Truncating the repulsion without losing the lower bound

Example 1: the molecule H₄N₂O₂ (SMILES NN(O)O), in the valence orbitals of 6-31G

The molecule H₄N₂O₂ (SMILES NN(O)O, with its heavy atoms numbered from the left). Its nuclei are fixed at these points, in Å:
N1 −0.043 −0.108 −1.303
N2 0.412 0.014 −0.013
O3 −0.2 −1.026 0.798
O4 0.014 1.223 0.511
H5 −1.046 −0.298 −1.366
H6 0.48 −0.833 −1.777
H7 0.402 −1.173 1.536
H8 −0.935 1.381 0.349
We keep 26 electrons in 20 localized RHF/6-31G valence orbitals, freeze 8 core electrons and leave out everything beyond the span of the intrinsic atomic orbitals (built on a minimal ANO-RCC basis). Filled in Hartree–Fock: 1 = sp(N1), 2 = σ(N1–N2), 3 = σ(N1–H5), 4 = σ(N1–H6), 5 = sp(N2), 6 = σ(N2–O3), 7 = σ(N2–O4), 8 = sp(O3), 9 = p(O3), 10 = σ(O3–H7), 11 = sp(O4), 12 = p(O4), 13 = σ(O4–H8). Empty: 14 = σ*(N1–N2), 15 = σ*(N1–H5), 16 = σ*(N1–H6), 17 = σ*(N2–O3), 18 = σ*(N2–O4), 19 = σ*(O3–H7), 20 = σ*(O4–H8).

H is the Hamiltonian in these orbitals, defined by its integrals rounded to doubles, and E₀ is its lowest singlet energy, in this finite basis and not the continuum. Energies are in millihartree, measured from the Hartree–Fock energy, rounded to −260.66759 hartree. Hartree–Fock means the solution that our iterations reach, which need not be the lowest. Bounds are proved, rounding errors included, and other numbers are only computed. The bounds are rounded outwards, and the windows between them come from the printed numbers. A solve can stop short of its optimum, usually by under 0.1 millihartree, so two solves of the same program can differ slightly.

A lower bound comes from a semidefinite program that writes H minus the bound as a sum of squares, plus terms that vanish at this electron number and spin. The P, Q and G conditions supply the squares O†O in which O is a sum of terms a_p a_q (P), of terms a†_p a†_q (Q), or of terms a†_p a_q and a constant (G). The T2′ condition supplies (C + u)†(C + u) + (C + v)(C + v)†, whose three-body parts cancel. Here C is a sum of cubic terms a†_p a_q a_r, and u and v are sums of single annihilators. We use the doublet part of T2′, in which C has spin ½ and is a sum of terms E_pq a_r, where E_pq = a†_p↑ a_q↑ + a†_p↓ a_q↓. The dual program minimizes the energy over one- and two-electron density matrices that give the vanishing terms a zero mean and no allowed square a negative one. No real state need have these relaxed density matrices.

An upper bound comes from a trial state, for which we try two or more choices of orbitals and starting point, suggested by a rough solve with T2′, and keep the most promising. Apart from the bound, we compute the state's second-order perturbation correction, from a random sample of its terms if there are too many to sum.

A selected-CI trial state of about 500,000 determinants in localized orbitals gives E₀ ≤ −217.2, and second-order perturbation theory would lower its energy by 0.48. P, Q and G give E₀ ≥ −270.1, so the window between the bounds is 52.9 wide. Adding T2′ gives E₀ ≥ −219.6, a window of 2.4.

Large calculations often approximate the integrals by a few factors, but simply dropping the rest could move the energy either way. Here is a truncation that can only lower it. As a matrix on the 20·21/2 = 210 pairs of orbitals, (pq|rs) is positive semidefinite, so it is a sum of products L_pq L_rs, with symmetric factors L. Let L̂ = Σ L_pq a†_p a_q, summed over spin. Each factor contributes ½L̂² to H, less a one-electron term that cancels the self-repulsion. We keep every one-electron term. But for all except the first k factors we replace ½L̂² by its tangent ℓL̂ − ½ℓ², which lowers H by the square ½(L̂ − ℓ)². We then bound what is left with P, Q, G and T2′.

With ℓ equal to the trial state's mean of L̂, the loss is, to first order, half the sum of the dropped factors' variances, unless the truncation brings another state down. Any orthogonal mixing of the factors gives the same integrals, so we compare four ways to choose them. For each we show some factors, with their largest elements L_pq in √hartree, and then truncate further and further.

Eigenvectors. Diagonalize the matrix (pq|rs) on ordered pairs, and take the largest eigenvalues first.
factor | largest elements | Σ L_pq² | variance in the trial state
1 | 0.71 at 18,18: σ*(N2–O4), σ*(N2–O4); 0.70 at 2,2; 0.70 at 14,14 | 7500 | 59
2 | 0.53 at 11,11: sp(O4), sp(O4); 0.50 at 12,12; 0.49 at 13,13 | 2500 | 250
3 | 0.51 at 4,4: σ(N1–H6), σ(N1–H6); 0.48 at 1,1; 0.47 at 3,3 | 2500 | 250
5 | 0.30 at 4,4: σ(N1–H6), σ(N1–H6); 0.28 at 16,16; −0.27 at 3,3 | 670 | 150
8 | 0.24 at 3,3: σ(N1–H5), σ(N1–H5); 0.24 at 15,15; −0.22 at 13,13 | 540 | 170
27 | 0.09 at 9,9: p(O3), p(O3); 0.08 at 1,1; 0.07 at 12,12 | 89 | 32
34 | 0.09 at 9,9: p(O3), p(O3); −0.09 at 9,8; 0.05 at 9,6 | 80 | 23
Keeping the first k:
k | largest error in an integral | half the dropped variance in Hartree–Fock | in the trial state | E₀ ≥ | loss
134 | 6.9×10⁻⁴ | 0.023 | 0.023 | −219.6 | within rounding
89 | 0.018 | 0.48 | 0.47 | −220.1 | 0.5
59 | 0.57 | 13 | 13 | −232.2 | 12.6
46 | 5.2 | 40 | 40 | −259.7 | 40.1
32 | 26 | 200 | 200 | −427.8 | 208.2
21 | 54 | 390 | 370 | −600.9 | 381.3

Pivoted Cholesky. Each factor removes the largest remaining diagonal element (pq|pq).
factor | largest elements | Σ L_pq² | variance in the trial state
1 | 0.95 at 11,11: sp(O4), sp(O4); 0.76 at 12,12; 0.61 at 13,13 | 3900 | 140
2 | 0.92 at 8,8: sp(O3), sp(O3); 0.73 at 9,9; 0.58 at 10,10 | 3200 | 150
3 | 0.84 at 4,4: σ(N1–H6), σ(N1–H6); 0.73 at 16,16; 0.55 at 1,1 | 2700 | 130
5 | 0.68 at 10,10: σ(O3–H7), σ(O3–H7); 0.53 at 19,19; 0.26 at 9,9 | 940 | 67
7 | 0.66 at 3,3: σ(N1–H5), σ(N1–H5); 0.55 at 15,15; 0.26 at 1,1 | 1000 | 94
12 | 0.38 at 19,10: σ*(O3–H7), σ(O3–H7); −0.19 at 19,19; 0.09 at 9,9 | 360 | 240
31 | 0.16 at 3,1: σ(N1–H5), sp(N1); 0.12 at 15,1; −0.05 at 14,4 | 110 | 43
Keeping the first k:
k | largest error in an integral | half the dropped variance in Hartree–Fock | in the trial state | E₀ ≥ | loss
134 | 0.0034 | 0.049 | 0.049 | −219.6 | within rounding
89 | 0.057 | 1.0 | 1.0 | −220.6 | 1.0
59 | 2.6 | 21 | 21 | −240.4 | 20.8
46 | 13 | 110 | 100 | −325.5 | 105.9
32 | 27 | 430 | 420 | −650.5 | 430.9

Fluctuations in Hartree–Fock. Mix the factors so that their covariance matrix in Hartree–Fock is diagonal, and take the largest variance first. To break ties, we first add 10⁻⁴ times their overlap matrix Σ L_pq L′_pq.
factor | largest elements | Σ L_pq² | variance in the trial state
1 | 0.40 at 5,5: sp(N2), sp(N2); −0.33 at 14,2; 0.31 at 18,7 | 1200 | 460
2 | 0.43 at 1,1: sp(N1), sp(N1); 0.40 at 14,14; 0.36 at 2,2 | 1600 | 400
3 | 0.43 at 11,11: sp(O4), sp(O4); 0.41 at 12,12; −0.38 at 8,8 | 1600 | 380
5 | 0.24 at 16,4: σ*(N1–H6), σ(N1–H6); −0.24 at 16,16; −0.22 at 15,3 | 450 | 200
22 | 0.07 at 2,1: σ(N1–N2), sp(N1); 0.06 at 14,1; −0.06 at 15,1 | 87 | 40
23 | 0.08 at 12,7: p(O4), σ(N2–O4); −0.06 at 18,12; −0.06 at 20,12 | 90 | 39
38 | 0.17 at 3,3: σ(N1–H5), σ(N1–H5); −0.15 at 12,11; 0.15 at 15,15 | 140 | 5.4
Keeping the first k:
k | largest error in an integral | half the dropped variance in Hartree–Fock | in the trial state | E₀ ≥ | loss
134 | 0.0079 | under 0.001 | 0.0068 | −219.6 | within rounding
89 | 9.9 | 0.0030 | 2.9 | −222.6 | 3.0
59 | 46 | 1.0 | 7.7 | −227.7 | 8.1
46 | 370 | 5.5 | 15 | −235.2 | 15.6
32 | 440 | 32 | 46 | −269.7 | 50.1
21 | 510 | 170 | 180 | −419.7 | 200.1

Fluctuations in the trial state. Do the same with their covariance in the trial state.
factor | largest elements | Σ L_pq² | variance in the trial state
1 | 0.37 at 5,5: sp(N2), sp(N2); −0.35 at 14,2; 0.30 at 18,7 | 1200 | 460
2 | 0.40 at 1,1: sp(N1), sp(N1); 0.40 at 14,14; 0.36 at 2,2 | 1600 | 400
3 | 0.41 at 8,8: sp(O3), sp(O3); 0.40 at 9,9; −0.37 at 11,11 | 1600 | 380
5 | 0.24 at 16,4: σ*(N1–H6), σ(N1–H6); −0.24 at 16,16; −0.23 at 15,3 | 430 | 200
21 | 0.10 at 13,12: σ(O4–H8), p(O4); 0.09 at 20,12; 0.05 at 18,12 | 93 | 45
34 | 0.13 at 12,11: p(O4), sp(O4); −0.11 at 13,13; 0.10 at 9,9 | 120 | 6.8
40 | 0.21 at 9,8: p(O3), sp(O3); −0.11 at 4,4; −0.09 at 16,16 | 130 | 4.5
Keeping the first k:
k | largest error in an integral | half the dropped variance in Hartree–Fock | in the trial state | E₀ ≥ | loss
134 | 0.015 | under 0.001 | 0.0035 | −219.6 | within rounding
89 | 0.85 | 0.074 | 0.13 | −219.7 | 0.1
59 | 230 | 2.3 | 3.6 | −223.3 | 3.7
46 | 320 | 7.5 | 13 | −233.1 | 13.5
32 | 430 | 33 | 45 | −268.1 | 48.5
21 | 500 | 170 | 180 | −417.3 | 197.7

The point ℓ can matter too. Any other choice adds ½ Σ (⟨L̂⟩ − ℓ)² to the first-order loss. Keeping 59 eigenvectors:
ℓ for each factor | that addition, in the trial state | E₀ ≥ | loss
its mean in the trial state | 0 | −232.2 | 12.6
its mean in Hartree–Fock | 0.013 | −232.2 | 12.6
0 | 0.32 | −232.5 | 12.9

Among these tries, the fewest factors that still beat P, Q and G on the whole H are 32 for Hartree–Fock fluctuations, 32 for trial-state fluctuations, 46 for eigenvectors and 59 for Cholesky factors.

Example 2: nitroxyl, in 6-31G

The definitions and methods carry over from above, with every symbol now referring to this example.

Nitroxyl (HNO, SMILES N=O). Its nuclei are fixed at these points, in Å:
N 0.157 0.557 0
O −0.044 −0.627 0
H −0.743 1.12 0
We keep 12 electrons in 18 localized RHF/6-31G orbitals, and freeze 4 core electrons. Filled in Hartree–Fock: 1 = sp(N), 2 = σ(N–O), 3 = πz(N–O), 4 = σ(N–H), 5 = sp(O), 6 = p(O). Empty: 7 = σ*(N–O), 8 = πz*(N–O), 9 = σ*(N–H). Outer (empty, and beyond the valence shells): 10–13 = s, px, py, pz on N; 14–17 = s, px, py, pz on O; 18 = s on H.

Energies are in millihartree, measured from the Hartree–Fock energy, rounded to −129.71250 hartree.

A selected-CI trial state of about 1.9 million determinants in localized orbitals gives E₀ ≤ −257.2, and second-order perturbation theory would lower its energy by 0.07. P, Q and G give E₀ ≥ −317.4, so the window between the bounds is 60.2 wide. Adding T2′ gives E₀ ≥ −259.3, a window of 2.1.

Eigenvectors.
factor | largest elements | Σ L_pq² | variance in the trial state
1 | 0.85 at 2,2: σ(N–O), σ(N–O); 0.83 at 7,7; 0.76 at 6,6 | 8300 | 160
2 | 0.47 at 5,5: sp(O), sp(O); −0.43 at 1,1; −0.42 at 4,4 | 2800 | 540
3 | 0.47 at 18,18: outer s(H), outer s(H); −0.32 at 9,4; 0.28 at 9,9 | 1200 | 330
5 | 0.23 at 17,14: outer pz(O), outer s(O); 0.21 at 13,10; 0.20 at 3,2 | 630 | 150
13 | 0.15 at 16,16: outer py(O), outer py(O); 0.11 at 12,12; 0.11 at 7,7 | 200 | 75
19 | 0.11 at 3,3: πz(N–O), πz(N–O); 0.10 at 8,8; −0.10 at 6,6 | 150 | 38
33 | 0.10 at 15,15: outer px(O), outer px(O); 0.07 at 15,6; −0.06 at 17,3 | 56 | 28
Keeping the first k:
k | largest error in an integral | half the dropped variance in Hartree–Fock | in the trial state | E₀ ≥ | loss
106 | 0.0047 | 0.079 | 0.078 | −259.4 | 0.1
82 | 0.12 | 1.1 | 1.1 | −260.4 | 1.1
61 | 1.7 | 12 | 12 | −271.1 | 11.8
43 | 4.7 | 38 | 39 | −298.5 | 39.2
28 | 20 | 170 | 170 | −434.6 | 175.3
19 | 32 | 430 | 420 | −693.8 | 434.5

Pivoted Cholesky.
factor | largest elements | Σ L_pq² | variance in the trial state
1 | 0.95 at 2,2: σ(N–O), σ(N–O); 0.84 at 7,7; 0.69 at 6,6 | 6700 | 210
2 | 0.72 at 5,5: sp(O), sp(O); 0.47 at 6,6; 0.42 at 16,16 | 2000 | 270
3 | 0.71 at 1,1: sp(N), sp(N); 0.39 at 11,11; 0.37 at 10,10 | 1900 | 210
5 | 0.41 at 18,18: outer s(H), outer s(H); −0.30 at 9,4; 0.15 at 9,9 | 570 | 180
9 | 0.30 at 12,12: outer py(N), outer py(N); 0.11 at 13,13; 0.10 at 10,1 | 290 | 88
12 | 0.28 at 17,17: outer pz(O), outer pz(O); 0.16 at 3,3; 0.12 at 8,8 | 190 | 27
31 | 0.14 at 7,1: σ*(N–O), sp(N); 0.10 at 2,1; −0.09 at 9,1 | 150 | 73
Keeping the first k:
k | largest error in an integral | half the dropped variance in Hartree–Fock | in the trial state | E₀ ≥ | loss
106 | 0.022 | 0.24 | 0.24 | −259.5 | 0.2
82 | 0.39 | 3.0 | 3.0 | −262.3 | 3.0
61 | 2.7 | 33 | 33 | −292.3 | 33.0
43 | 10 | 130 | 130 | −391.9 | 132.6
28 | 23 | 440 | 430 | −693.5 | 434.2

Fluctuations in Hartree–Fock.
factor | largest elements | Σ L_pq² | variance in the trial state
1 | 0.51 at 5,5: sp(O), sp(O); 0.47 at 6,6; −0.40 at 7,2 | 2600 | 650
2 | 0.56 at 7,7: σ*(N–O), σ*(N–O); 0.54 at 2,2; 0.46 at 8,8 | 3000 | 500
3 | 0.44 at 18,18: outer s(H), outer s(H); 0.42 at 9,9; 0.41 at 4,4 | 1000 | 260
5 | 0.22 at 8,5: πz*(N–O), sp(O); −0.20 at 5,3; −0.18 at 17,14 | 500 | 180
28 | 0.14 at 1,1: sp(N), sp(N); 0.14 at 6,6; 0.11 at 5,5 | 200 | 28
30 | 0.11 at 3,3: πz(N–O), πz(N–O); −0.11 at 1,1; 0.11 at 8,8 | 160 | 17
32 | 0.09 at 13,12: outer pz(N), outer py(N); −0.08 at 8,7; −0.07 at 3,2 | 69 | 13
Keeping the first k:
k | largest error in an integral | half the dropped variance in Hartree–Fock | in the trial state | E₀ ≥ | loss
106 | 0.074 | under 0.001 | 0.027 | −259.3 | within rounding
82 | 2.7 | under 0.001 | 0.57 | −259.9 | 0.6
61 | 22 | 0.11 | 2.5 | −261.9 | 2.6
43 | 320 | 3.9 | 9.3 | −269.1 | 9.8
28 | 400 | 64 | 76 | −387.5 | 128.2
19 | 450 | 240 | 250 | −622.7 | 363.4

Fluctuations in the trial state.
factor | largest elements | Σ L_pq² | variance in the trial state
1 | 0.52 at 5,5: sp(O), sp(O); 0.50 at 6,6; −0.39 at 7,2 | 2600 | 660
2 | 0.54 at 7,7: σ*(N–O), σ*(N–O); 0.51 at 2,2; 0.48 at 1,1 | 2800 | 500
3 | 0.44 at 18,18: outer s(H), outer s(H); 0.43 at 9,9; 0.41 at 4,4 | 1100 | 260
5 | 0.20 at 8,1: πz*(N–O), sp(N); 0.19 at 13,10; 0.15 at 3,1 | 480 | 180
9 | 0.24 at 5,5: sp(O), sp(O); −0.18 at 4,4; 0.15 at 16,16 | 440 | 150
11 | 0.17 at 17,14: outer pz(O), outer s(O); 0.13 at 13,10; 0.11 at 14,3 | 280 | 98
14 | 0.12 at 12,12: outer py(N), outer py(N); 0.12 at 11,10; 0.11 at 1,1 | 280 | 75
Keeping the first k:
k | largest error in an integral | half the dropped variance in Hartree–Fock | in the trial state | E₀ ≥ | loss
106 | 0.096 | 0.0024 | 0.0088 | −259.3 | within rounding
82 | 1.4 | 0.062 | 0.16 | −259.5 | 0.2
61 | 36 | 0.44 | 1.3 | −260.7 | 1.4
43 | 310 | 4.6 | 8.4 | −268.0 | 8.7
28 | 390 | 65 | 76 | −372.2 | 112.9
19 | 450 | 240 | 250 | −614.3 | 355.0

The point ℓ can matter too. Keeping 61 eigenvectors:
ℓ for each factor | that addition, in the trial state | E₀ ≥ | loss
its mean in the trial state | 0 | −271.1 | 11.8
its mean in Hartree–Fock | 0.015 | −271.1 | 11.8
0 | 2.0 | −273.1 | 13.8

Among these tries, the fewest factors that still beat P, Q and G on the whole H are 43 for eigenvectors, 43 for Hartree–Fock fluctuations, 43 for trial-state fluctuations and 61 for Cholesky factors.

Example 3: dinitrogen tetroxide with its O1–N2–N4–O5 dihedral at 60°, in the valence orbitals of 6-31G

The definitions and methods carry over from above, with every symbol now referring to this example.

Dinitrogen tetroxide (N₂O₄, SMILES O=[N+]([O-])[N+](=O)[O-], with its heavy atoms numbered from the left), turned about its N2–N4 bond so that the dihedral O1–N2–N4–O5 is 60° (from 180°). Its nuclei are fixed at these points, in Å:
O1 0.946 0.546 1.289
N2 0 0 0.854
O3 −0.946 −0.546 1.289
N4 0 0 −0.854
O5 0.946 −0.546 −1.289
O6 −0.946 0.546 −1.289
We keep 34 electrons in 24 localized RHF/6-31G valence orbitals, freeze 12 core electrons and leave out everything beyond the span of the intrinsic atomic orbitals (built on a minimal ANO-RCC basis). Filled in Hartree–Fock: 1 = s(O1), 2 = p(O1), 3 = σ(O1–N2), 4 = π(O1–N2), 5 = σ(N2–O3), 6 = π(N2–O3), 7 = σ(N2–N4), 8 = s(O3), 9 = p(O3), 10 = σ(N4–O5), 11 = π(N4–O5), 12 = σ(N4–O6), 13 = π(N4–O6), 14 = s(O5), 15 = p(O5), 16 = s(O6), 17 = p(O6). Empty: 18 = σ*(O1–N2), 19 = π*(O1–N2–O3), 20 = σ*(N2–O3), 21 = σ*(N2–N4), 22 = σ*(N4–O5), 23 = π*(O5–N4–O6), 24 = σ*(N4–O6).

Energies are in millihartree, measured from the Hartree–Fock energy, rounded to −407.76428 hartree.

A selected-CI trial state of about 2 million determinants in localized orbitals gives E₀ ≤ −415.8, and second-order perturbation theory would lower its energy by 2.2. P, Q and G give E₀ ≥ −507.7, so the window between the bounds is 91.9 wide. Adding T2′ gives E₀ ≥ −424.2, a window of 8.4.

Eigenvectors.
factor | largest elements | Σ L_pq² | variance in the trial state
1 | 0.68 at 7,7: σ(N2–N4), σ(N2–N4); 0.67 at 21,21; 0.66 at 3,3 | 8700 | 30
2 | 0.44 at 3,3: σ(O1–N2), σ(O1–N2); −0.44 at 12,12; −0.44 at 10,10 | 3600 | 150
3 | 0.38 at 14,14: s(O5), s(O5); 0.38 at 1,1; −0.38 at 8,8 | 2500 | 360
5 | 0.35 at 7,7: σ(N2–N4), σ(N2–N4); 0.24 at 21,21; −0.24 at 8,8 | 1500 | 490
15 | 0.14 at 4,1: π(O1–N2), s(O1); −0.14 at 14,11; 0.14 at 16,13 | 330 | 97
39 | 0.06 at 18,4: σ*(O1–N2), π(O1–N2); −0.06 at 24,13; −0.06 at 22,11 | 85 | 41
40 | 0.06 at 18,4: σ*(O1–N2), π(O1–N2); 0.06 at 24,13; 0.06 at 22,11 | 85 | 43
Keeping the first k:
k | largest error in an integral | half the dropped variance in Hartree–Fock | in the trial state | E₀ ≥ | loss
154 | 0.0017 | 0.044 | 0.044 | −424.2 | within rounding
113 | 0.016 | 0.45 | 0.45 | −424.6 | 0.4
80 | 1.1 | 5.4 | 5.7 | −429.9 | 5.7
60 | 1.8 | 23 | 25 | −448.9 | 24.7
36 | 33 | 440 | 450 | −893.8 | 469.6

Pivoted Cholesky.
factor | largest elements | Σ L_pq² | variance in the trial state
1 | 0.95 at 3,3: σ(O1–N2), σ(O1–N2); 0.85 at 18,18; 0.66 at 4,4 | 5300 | 120
2 | 0.92 at 12,12: σ(N4–O6), σ(N4–O6); 0.82 at 24,24; 0.63 at 13,13 | 4300 | 140
3 | 0.87 at 14,14: s(O5), s(O5); 0.69 at 15,15; 0.56 at 11,11 | 2600 | 240
5 | 0.72 at 1,1: s(O1), s(O1); 0.45 at 2,2; 0.32 at 4,4 | 1300 | 230
15 | 0.35 at 9,8: p(O3), s(O3); 0.12 at 9,5; 0.10 at 21,8 | 320 | 45
33 | 0.21 at 11,10: π(N4–O5), σ(N4–O5); −0.15 at 23,22; 0.07 at 22,13 | 180 | 31
46 | 0.17 at 18,18: σ*(O1–N2), σ*(O1–N2); 0.04 at 19,19; 0.02 at 21,21 | 34 | 4.3
Keeping the first k:
k | largest error in an integral | half the dropped variance in Hartree–Fock | in the trial state | E₀ ≥ | loss
154 | 0.0055 | 0.099 | 0.098 | −424.3 | 0.1
113 | 0.043 | 1.2 | 1.1 | −425.3 | 1.1
80 | 1.0 | 12 | 12 | −436.3 | 12.1
60 | 7.1 | 100 | 98 | −522.3 | 98.1
36 | 31 | 630 | 610 | −1049.9 | 625.7

Fluctuations in Hartree–Fock.
factor | largest elements | Σ L_pq² | variance in the trial state
1 | 0.43 at 7,7: σ(N2–N4), σ(N2–N4); 0.35 at 21,21; 0.24 at 20,5 | 1700 | 540
2 | 0.29 at 21,7: σ*(N2–N4), σ(N2–N4); 0.23 at 20,5; −0.23 at 22,10 | 1300 | 520
3 | 0.36 at 1,1: s(O1), s(O1); 0.36 at 14,14; −0.36 at 16,16 | 2200 | 400
5 | 0.35 at 18,18: σ*(O1–N2), σ*(O1–N2); −0.35 at 22,22; −0.35 at 24,24 | 2500 | 190
20 | 0.10 at 9,8: p(O3), s(O3); −0.10 at 17,16; 0.10 at 15,14 | 230 | 76
28 | 0.04 at 9,8: p(O3), s(O3); −0.04 at 17,16; 0.04 at 15,14 | 120 | 54
44 | 0.08 at 4,3: π(O1–N2), σ(O1–N2); −0.08 at 13,12; 0.08 at 11,10 | 110 | 15
Keeping the first k:
k | largest error in an integral | half the dropped variance in Hartree–Fock | in the trial state | E₀ ≥ | loss
154 | 0.045 | under 0.001 | 0.060 | −424.3 | 0.1
113 | 2.8 | 0.0039 | 1.4 | −425.7 | 1.5
80 | 9.9 | 0.21 | 5.6 | −430.3 | 6.1
60 | 39 | 2.6 | 11 | −436.7 | 12.5
36 | 470 | 130 | 150 | −592.9 | 168.7
26 | 480 | 330 | 370 | −824.1 | 399.9

Fluctuations in the trial state.
factor | largest elements | Σ L_pq² | variance in the trial state
1 | 0.42 at 7,7: σ(N2–N4), σ(N2–N4); 0.34 at 21,21; 0.24 at 22,10 | 1600 | 540
2 | 0.26 at 21,7: σ*(N2–N4), σ(N2–N4); 0.23 at 20,5; −0.23 at 18,3 | 1200 | 520
3 | 0.34 at 16,16: s(O6), s(O6); −0.34 at 14,14; 0.34 at 8,8 | 2200 | 410
5 | 0.34 at 18,18: σ*(O1–N2), σ*(O1–N2); 0.34 at 20,20; −0.34 at 22,22 | 2300 | 190
31 | 0.05 at 23,7: π*(O5–N4–O6), σ(N2–N4); 0.05 at 19,7; −0.04 at 23,21 | 85 | 48
46 | 0.11 at 12,12: σ(N4–O6), σ(N4–O6); 0.11 at 10,10; 0.11 at 5,5 | 130 | 12
48 | 0.16 at 3,3: σ(O1–N2), σ(O1–N2); −0.16 at 5,5; −0.16 at 12,12 | 170 | 10
Keeping the first k:
k | largest error in an integral | half the dropped variance in Hartree–Fock | in the trial state | E₀ ≥ | loss
154 | 0.027 | 0.0050 | 0.013 | −424.2 | within rounding
113 | 0.45 | 0.060 | 0.13 | −424.4 | 0.2
80 | 14 | 0.98 | 1.8 | −426.1 | 1.9
60 | 300 | 3.9 | 8.0 | −432.7 | 8.5
36 | 460 | 130 | 150 | −587.8 | 163.6
26 | 470 | 340 | 370 | −818.2 | 394.0

The point ℓ can matter too. Keeping 80 eigenvectors:
ℓ for each factor | that addition, in the trial state | E₀ ≥ | loss
its mean in the trial state | 0 | −429.9 | 5.7
its mean in Hartree–Fock | 0.026 | −429.9 | 5.7
0 | 0.88 | −430.8 | 6.6

Among these tries, the fewest factors that still beat P, Q and G on the whole H are 60 for eigenvectors, 60 for Hartree–Fock fluctuations, 60 for trial-state fluctuations and 80 for Cholesky factors.